XY network of five spins with a mode that stretches one bond and shortens another

With Pauli matrices X, Y, Z, and no cut-off on the quanta, whose energy is the unit,
H = h + a†a + gV(a + a†), g = 0.6,
h = 0.25(X₁ + X₂ + X₃ + X₄ + X₅) + X₁X₂ + Y₁Y₂ + X₁X₄ + Y₁Y₄ + X₂X₃ + Y₂Y₃ + X₂X₄ + Y₂Y₄ + X₂X₅ + Y₂Y₅ + X₃X₄ + Y₃Y₄ + X₄X₅ + Y₄Y₅,
V = −X₃X₄ − Y₃Y₄ + X₄X₅ + Y₄Y₅.
Enclose the lowest energy E.

Bounds are rounded outwards (lower ones down, upper ones up). Gaps come from the printed numbers.

h has the lowest level −6.754. With |A|² = A†A, dropping |a + gV|² leaves h − 0.36V² ≥ −8.260, where
V² = 4 − 2(Z₃Z₄ + X₃X₅ + Y₃Y₅ + Z₄Z₅).
The bound ignores the commutators
C = [h, V] = −0.5i(Y₃Z₄ + Z₃Y₄ − Y₄Z₅ − Z₄Y₅) − 2i(X₁Y₃Z₄ − Y₁X₃Z₄ − X₁Z₄Y₅ + Y₁Z₄X₅ + X₂Y₃Z₄ + X₂Z₃Y₄ − Y₂X₃Z₄ − Y₂Z₃X₄ − X₂Y₄Z₅ − X₂Z₄Y₅ + Y₂X₄Z₅ + Y₂Z₄X₅) + 4i(X₃Z₄Y₅ − Y₃Z₄X₅),
D = [V, C] = −X₃ − X₅ − 2X₄ − 8(X₁X₄ + Y₁Y₄ + X₂X₄ + Y₂Y₄ + X₃X₄ + Y₃Y₄ + X₄X₅ + Y₄Y₅) − 4(X₂X₃ + Y₂Y₃ + X₂X₅ + Y₂Y₅) − X₃Y₄Y₅ + X₃Z₄Z₅ − Y₃Y₄X₅ + Z₃Z₄X₅ + 2Y₃X₄Y₅ − 4(X₁X₃Y₄Y₅ + X₁Y₃Y₄X₅ + Y₁X₃X₄Y₅ + Y₁Y₃X₄X₅ + X₂X₃Y₄Y₅ − X₂X₃Z₄Z₅ + X₂Y₃Y₄X₅ − X₂Z₃Z₄X₅ + Y₂X₃X₄Y₅ + Y₂Y₃X₄X₅ − Y₂Y₃Z₄Z₅ − Y₂Z₃Z₄Y₅) + 8(X₁Y₃X₄Y₅ + Y₁X₃Y₄X₅ + X₂Y₃X₄Y₅ + Y₂X₃Y₄X₅),
C†C = 81 + 4(X₁ + X₃ + X₅) + 8X₂ + 16(X₁X₂ + Y₁Y₂ + X₁X₃ + Y₁Y₃ + X₁X₅ + Y₁Y₅ + X₂X₃ + Y₂Y₃ − Z₂Z₄ + X₂X₅ + Y₂Y₅ − X₃X₅) − 8(Z₁Z₃ + Z₁Z₅ + Z₂Z₃ + Z₂Z₅ − Y₃Y₄ − Y₄Y₅) + 8.5(X₃X₄ + X₄X₅) − 16.5Y₃Y₅ − 48.5Z₃Z₅ + 2(X₁X₃X₄ + Y₁Y₃X₄ + Y₁X₃Y₅ + Y₁Y₃X₅ + X₁X₄X₅ + Y₁X₄Y₅ + Y₂X₃Y₄ + Y₂Y₃X₄ + Y₂X₃Y₅ + Y₂Y₃X₅ + Y₂X₄Y₅ + Y₂Y₄X₅) − 4(X₁Y₃Y₅ − X₂X₃X₄ + X₂Y₃Y₅ + X₂Z₃Z₅ − X₂X₄X₅) + 8(X₃X₄X₅ + Y₃X₄Y₅) + 8(X₁X₂X₃X₄ + X₁Y₂X₃Y₄ + Y₁X₂Y₃X₄ + Y₁Y₂Y₃Y₄ + X₁Y₂X₃Y₅ + X₁Y₂Y₃X₅ + Y₁X₂X₃Y₅ + Y₁X₂Y₃X₅ + X₁X₂X₄X₅ + X₁Y₂Y₄X₅ + Y₁X₂X₄Y₅ + Y₁Y₂Y₄Y₅ − Z₂X₃X₄Z₅ − Z₂Y₃Y₄Z₅ − Z₂Z₃X₄X₅ − Z₂Z₃Y₄Y₅) − 16(X₁X₂Y₃Y₅ + Y₁Y₂X₃X₅ − Z₂Z₃Z₄Z₅) + 32(X₂X₃X₄X₅ + X₂Y₃X₄Y₅ + Y₂X₃Y₄X₅ + Y₂Y₃Y₄Y₅).

Eigenstates have ⟨[H, Va]⟩ = ⟨(C − V)a − gV²⟩ = 0. Adding cg times this and its adjoint turns the square into |a + g(1 − c)V − gcC|², and leaves h − g²[(1 + c²)V² − c(1 − c)D + c²C†C]. Its lowest level, a lower bound on E for any c, is at least −7.790 at c = 0.05, −7.477 at 0.1, −7.311 at 0.15, −8.153 at 0.2 and −10.396 at 0.25 (near the best of eleven values tried, 20 ms in all). For c = 0.15 the operator is
h − 0.3681V² + 0.0459D − 0.0081C†C.

The adiabatic bound works with the coordinate q = (a + a†)/2 instead. The zero-point energy of an oscillator of frequency κ gives a†a ≥ (1 − κ²)q² − (1 − κ)/2, and what is left can be minimized at each q. The lowest level of h + 1.2qV is concave in q, so it lies above its chords, and its slope is at most 3.48 in size. At q = 0, ±0.25, …, ±2 it is at least −6.754, −6.823, −7.027, −7.355, −7.789, −8.31, −8.898, −9.539, −10.218. With κ = 0.2 the worst piece is −6.053 − 1.736q + 0.96q² − 0.4, at q ≈ 0.904, so E ≥ −7.238. A finer and wider grid gives −7.229 at κ = 0.25, and a coherent state at q = 0.875 gives E ≤ −6.793.

Ritz gives −6.979 with 1 quantum, −7.050 with 2, −7.1002 with 4 and −7.109837 with 8. From below, E ≥ x if every 32×32 pivot Fₙ = h + n − x − (n + 1)g²VFₙ₊₁⁻¹V is positive, where a completed square shows Fₙ ≥ n/2 for large n. With that and Ritz at 26 quanta, E is in [−7.1099065, −7.1099064] (80 ms). Relative to the shift from h's level (≈ 0.356) the gaps are 323% (square), 56% (commutator) and 33% (adiabatic).

uncertified means | h | V² | D | C†C
lowest level at c = 0 | −6.51 | 4.85 | 30.83 | 50.43
at c = 0.15 | −6.50 | 4.80 | 29.07 | 46.41
Ritz state, with ⟨a†a⟩ ≈ 0.39 | −6.23 | 4.45 | 29.60 | 81.03

As g varies, with the lower bounds on the left:
g | square | commutator (c) | adiabatic (κ) | E | coherent state
0.15 | −6.834 | −6.781 (0.15) | −6.774 (0.96) | [−6.769, −6.768] | −6.753
0.3 | −7.084 | −6.864 (0.15) | −6.829 (0.85) | [−6.816, −6.815] | −6.753
0.45 | −7.540 | −7.022 (0.15) | −6.952 (0.65) | [−6.910, −6.909] | −6.753
0.6 | −8.260 | −7.311 (0.15) | −7.229 (0.25) | [−7.110, −7.109] | −6.793
0.9 | −10.756 | −9.925 (0.1) | −9.793 (0.05) | [−9.339, −9.338] | −9.302
1.2 | −14.962 | −14.409 (0.03) | −14.506 (0) | [−14.016, −14.015] | −14.003